A ground-state mean from energy bounds: the XYZ model on an open chain of three sites

Each site has a spin ½ with Pauli matrices X, Y, Z, and a string is a product of these. Enclose ⟨O⟩ in any ground state, for
  (a) H = −X₁X₂ − X₂X₃ − Y₁Y₂ − Y₂Y₃ + 4Z₁Z₂ + 4Z₂Z₃
    O = −Z₁Z₂
  (b) H = X₁X₂ + X₂X₃ + Y₁Y₂ + Y₂Y₃ + 3Z₁Z₂ + 3Z₂Z₃
    O = −Y₁Y₂ − Y₂Y₃
  (c) H = −X₁X₂ − X₂X₃ − Y₁Y₂ − Y₂Y₃ + 3Z₁Z₂ + 3Z₂Z₃
    O = −Z₁Z₂ − Z₂Z₃

Bounds are rounded outwards (lower ones down, upper ones up). Percentages come from the rounded numbers as printed.

(a) For an upper bound, take the state (unnormalized, with Z = 1 on ↑):
  |↑↓↑⟩ + |↑↓↓⟩ + 5|↓↑↓⟩ + |↓↓↑⟩ on sites 1, 2 and 3, with ⟨X₁X₂⟩ = ⟨Y₁Y₂⟩ = ⟨X₂X₃⟩ = ⟨Y₂Y₃⟩ = 5/14, ⟨Z₁Z₂⟩ = ⟨Z₂Z₃⟩ = −13/14
This gives ⟨H⟩ = −5/14 − 5/14 − 5/14 − 5/14 + 4·(−13/14) + 4·(−13/14) = −62/7 ≤ −8.8571.

If K = H + λO has ⟨K⟩ ≥ L in every state, then in a ground state λ⟨O⟩ is at least L minus the trial energy.

For λ = 3/2, K = −X₁X₂ − X₂X₃ − Y₁Y₂ − Y₂Y₃ + (5/2)Z₁Z₂ + 4Z₂Z₃. On any set of mutually anticommuting strings P, Σ⟨P⟩² ≤ 1, because the operator Σ⟨P⟩P has the mean Σ⟨P⟩² and squares to that same number. These inequalities can be added with weights. The weighted sets
  2 × {X₂X₃, Z₁Z₂}
  3 × {X₁X₂, Z₂Z₃}
  3 × {Y₁Y₂, Z₂Z₃}
  2 × {Y₂Y₃, Z₁Z₂}
add up to 3⟨X₁X₂⟩² + 2⟨X₂X₃⟩² + 3⟨Y₁Y₂⟩² + 2⟨Y₂Y₃⟩² + 4⟨Z₁Z₂⟩² + 6⟨Z₂Z₃⟩² ≤ 10. By Cauchy–Schwarz, with each squared coupling divided by its coefficient in that sum,
  ⟨K⟩² ≤ 10·(1/3 + 1/2 + 1/3 + 1/2 + (25/4)/4 + 16/6) = 1415/24,
so ⟨O⟩ ≥ (−√(1415/24) + 62/7)/(3/2) ≥ 0.785.

For λ = −3, K = −X₁X₂ − X₂X₃ − Y₁Y₂ − Y₂Y₃ + 7Z₁Z₂ + 4Z₂Z₃. The weighted sets
  5 × {X₂X₃, Z₁Z₂}
  3 × {X₁X₂, Z₂Z₃}
  3 × {Y₁Y₂, Z₂Z₃}
  5 × {Y₂Y₃, Z₁Z₂}
add up to 3⟨X₁X₂⟩² + 5⟨X₂X₃⟩² + 3⟨Y₁Y₂⟩² + 5⟨Y₂Y₃⟩² + 10⟨Z₁Z₂⟩² + 6⟨Z₂Z₃⟩² ≤ 16. By Cauchy–Schwarz,
  ⟨K⟩² ≤ 16·(1/3 + 1/5 + 1/3 + 1/5 + 49/10 + 16/6) = 2072/15,
so ⟨O⟩ ≤ (√(2072/15) − 62/7)/3 ≤ 0.966.

Hence 0.785 ≤ ⟨O⟩ ≤ 0.966, which is 9.1% of [−1, 1]. Numerically (uncertified) ⟨O⟩ ≈ 0.908.

(b) For an upper bound, take the state:
  |↑↓↓⟩ − 4|↓↑↓⟩ + |↓↓↑⟩ on sites 1, 2 and 3, with ⟨X₁X₂⟩ = ⟨Y₁Y₂⟩ = ⟨X₂X₃⟩ = ⟨Y₂Y₃⟩ = −4/9, ⟨Z₁Z₂⟩ = ⟨Z₂Z₃⟩ = −8/9
This gives ⟨H⟩ = −4/9 − 4/9 − 4/9 − 4/9 + 3·(−8/9) + 3·(−8/9) = −64/9 ≤ −7.1111.

For λ = 1/2, K = X₁X₂ + X₂X₃ + (1/2)Y₁Y₂ + (1/2)Y₂Y₃ + 3Z₁Z₂ + 3Z₂Z₃. The weighted sets
  2 × {X₂X₃, Z₁Z₂}
  2 × {X₁X₂, Z₂Z₃}
  1 × {Y₁Y₂, Z₂Z₃}
  1 × {Y₂Y₃, Z₁Z₂}
add up to 2⟨X₁X₂⟩² + 2⟨X₂X₃⟩² + ⟨Y₁Y₂⟩² + ⟨Y₂Y₃⟩² + 3⟨Z₁Z₂⟩² + 3⟨Z₂Z₃⟩² ≤ 6. By Cauchy–Schwarz,
  ⟨K⟩² ≤ 6·(1/2 + 1/2 + (1/4)/1 + (1/4)/1 + 9/3 + 9/3) = 45,
so ⟨O⟩ ≥ (−√45 + 64/9)/(1/2) ≥ 0.805.

For λ = −1, K = X₁X₂ + X₂X₃ + 2Y₁Y₂ + 2Y₂Y₃ + 3Z₁Z₂ + 3Z₂Z₃. The weighted sets
  1 × {X₂X₃, Z₁Z₂}
  1 × {X₁X₂, Z₂Z₃}
  2 × {Y₁Y₂, Z₂Z₃}
  2 × {Y₂Y₃, Z₁Z₂}
add up to ⟨X₁X₂⟩² + ⟨X₂X₃⟩² + 2⟨Y₁Y₂⟩² + 2⟨Y₂Y₃⟩² + 3⟨Z₁Z₂⟩² + 3⟨Z₂Z₃⟩² ≤ 6. By Cauchy–Schwarz,
  ⟨K⟩² ≤ 6·(1 + 1 + 4/2 + 4/2 + 9/3 + 9/3) = 72,
so ⟨O⟩ ≤ (√72 − 64/9) ≤ 1.375.

Hence 0.805 ≤ ⟨O⟩ ≤ 1.375, which is 14% of [−2, 2]. Numerically ⟨O⟩ ≈ 0.970.

(c) For an upper bound, take the state:
  2|↑↑↓⟩ + 7|↑↓↑⟩ − |↑↓↓⟩ + 2|↓↑↑⟩ − 4|↓↑↓⟩ − |↓↓↑⟩ on sites 1, 2 and 3, with ⟨X₁X₂⟩ = ⟨Y₁Y₂⟩ = ⟨X₂X₃⟩ = ⟨Y₂Y₃⟩ = 12/25, ⟨Z₁Z₂⟩ = ⟨Z₂Z₃⟩ = −13/15
This gives ⟨H⟩ = −12/25 − 12/25 − 12/25 − 12/25 + 3·(−13/15) + 3·(−13/15) = −7.12.

For λ = 1, K = −X₁X₂ − X₂X₃ − Y₁Y₂ − Y₂Y₃ + 2Z₁Z₂ + 2Z₂Z₃. The weighted sets
  1 × {X₂X₃, Z₁Z₂}
  1 × {X₁X₂, Z₂Z₃}
  1 × {Y₁Y₂, Z₂Z₃}
  1 × {Y₂Y₃, Z₁Z₂}
add up to ⟨X₁X₂⟩² + ⟨X₂X₃⟩² + ⟨Y₁Y₂⟩² + ⟨Y₂Y₃⟩² + 2⟨Z₁Z₂⟩² + 2⟨Z₂Z₃⟩² ≤ 4. By Cauchy–Schwarz,
  ⟨K⟩² ≤ 4·(1 + 1 + 1 + 1 + 4/2 + 4/2) = 32,
so ⟨O⟩ ≥ (−√32 + 7.12) ≥ 1.463.

For λ = −3/2, K = −X₁X₂ − X₂X₃ − Y₁Y₂ − Y₂Y₃ + (9/2)Z₁Z₂ + (9/2)Z₂Z₃. The weighted sets
  1 × {X₂X₃, Z₁Z₂}
  1 × {X₁X₂, Z₂Z₃}
  1 × {Y₁Y₂, Z₂Z₃}
  1 × {Y₂Y₃, Z₁Z₂}
add up to ⟨X₁X₂⟩² + ⟨X₂X₃⟩² + ⟨Y₁Y₂⟩² + ⟨Y₂Y₃⟩² + 2⟨Z₁Z₂⟩² + 2⟨Z₂Z₃⟩² ≤ 4. By Cauchy–Schwarz,
  ⟨K⟩² ≤ 4·(1 + 1 + 1 + 1 + (81/4)/2 + (81/4)/2) = 97,
so ⟨O⟩ ≤ (√97 − 7.12)/(3/2) ≤ 1.820.

Hence 1.463 ≤ ⟨O⟩ ≤ 1.820, which is 8.9% of [−2, 2]. Numerically ⟨O⟩ ≈ 1.728.